Glauber dynamics of the Ising antiferromagnet on the triangular lattice with a site on every edge

Every site of the triangular lattice with a site on every edge (each corner site has 6 neighbours; each edge site has 2 neighbours) has a spin + or −. A configuration's weight has a factor 2/5 per bond with equal spins. At rate 1 each site is redrawn given the rest. Bound the generator's least nonzero decay rate Δ, for all large periodic systems whose sides are multiples of 6 cells.

All bounds and ranges are rounded outwards (lower limits down, upper ones up).

Dobrushin's bound. A one-site difference between two coupled copies heals at rate 1. It spreads to a neighbour no faster than its influence, the total variation by which it changes that neighbour's law. So Δ ≥ 1 − Σ influence. Throughout, outside neighbours are treated as independent, even if shared or adjacent, which only adds cases. A site's law, as one neighbour (the partner) changes, with one row for each value of its odds:
other neighbours | odds +:− without the partner | P(+) if the partner is +, − | influence (decimals rounded up)
corner site:
+++++ | 32:3125 | 64/15689, 16/641 | 0.0209
++++− | 8:125 | 16/641, 4/29 | 0.1130
+++−− | 2:5 | 4/29, 1/2 | 21/58
++−−− | 5:2 | 1/2, 25/29 | 21/58
+−−−− | 125:8 | 25/29, 625/641 | 0.1130
−−−−− | 3125:32 | 625/641, 15625/15689 | 0.0209
edge site:
+ | 2:5 | 4/29, 1/2 | 21/58
− | 5:2 | 1/2, 25/29 | 21/58
Here weighting corner and edge sites 7:4 multiplies each term by the neighbour's weight over the site's, and 1 − max((24/7)·21/58, (7/2)·21/58) is about −0.27, so it fails.

Pairs. Minus the generator is a sum H of projectors hₓ = 1 − (conditional average over site x), which commute unless adjacent, so H² ≥ H + Σ{h,h′} over bonds. Also {h,h′} ≥ −c(th + h′/t) for any t > 0, with c the two sites' maximal correlation given the rest. The largest distinct values:
their odds without each other | joint weights | c²
2:5, 2:5 | [[4,25], [25,25]] | 525²/(29·50·29·50) = 441/3364
So the largest c equals the largest influence, and this gains nothing on Dobrushin.

Clusters. A semidefinite program shares the products in H² among the bonds and the connected sets of k sites, so that each set's Σb{h,h′} + Σah is ≥ 0 for every boundary. Then Δ ≥ 1 − Σa, summed over the sets that contain a site.
k | shapes | boundary cases | Δ ≥ (each a constant) | Δ ≥ (each a depends on the neighbours) | unknowns in the latter | seconds
2 | 1 | 12 | fails (≈ −0.25) | fails (≈ −0.20) | 16 | 0.02
3 | 2 | 48 | fails (≈ −0.25) | fails (≈ −0.13) | 54 | 0.09
4 | 2 | 88 | fails (≈ −0.19) | fails (≈ −0.087) | 84 | 0.5
5 | 4 | 259 | fails (≈ −0.12) | fails (≈ −0.059) | 158 | 8

Upper bound. Δ ≤ ⟨H²⟩/⟨H⟩ for any test function. Take Σεₓuₓ, with u = 1, −1 on +, − and ε alternating in sign, of size 2:1 on corner and edge sites. With dₓ = hₓuₓ, the ratio is 1 + 2Σ_bonds Re(ε*ε′)⟨dd′⟩/Σ_sites |ε|²⟨d²⟩. Each average lies between its extremes over all boundary conditions of a surrounding patch:
patch | ⟨d²⟩ corner | ⟨d²⟩ edge | ⟨dd′⟩ | Δ ≤
8 sites (0.02 s) | 0.195 to 0.443 | 0.529 to 0.899 | 0.07 to 0.161 | 0.625
10 sites (0.02 s) | 0.196 to 0.442 | 0.535 to 0.889 | 0.071 to 0.16 | 0.616
14 sites (0.04 s) | 0.2 to 0.44 | 0.567 to 0.791 | 0.074 to 0.158 | 0.571
20 sites (0.7 s) | 0.211 to 0.428 | 0.569 to 0.754 | 0.077 to 0.154 | 0.535
Per cell, the last is 1 + (−24·0.077)/(4·0.428 + 3·0.754). So Δ ≤ 0.535, and none of these lower bounds is positive.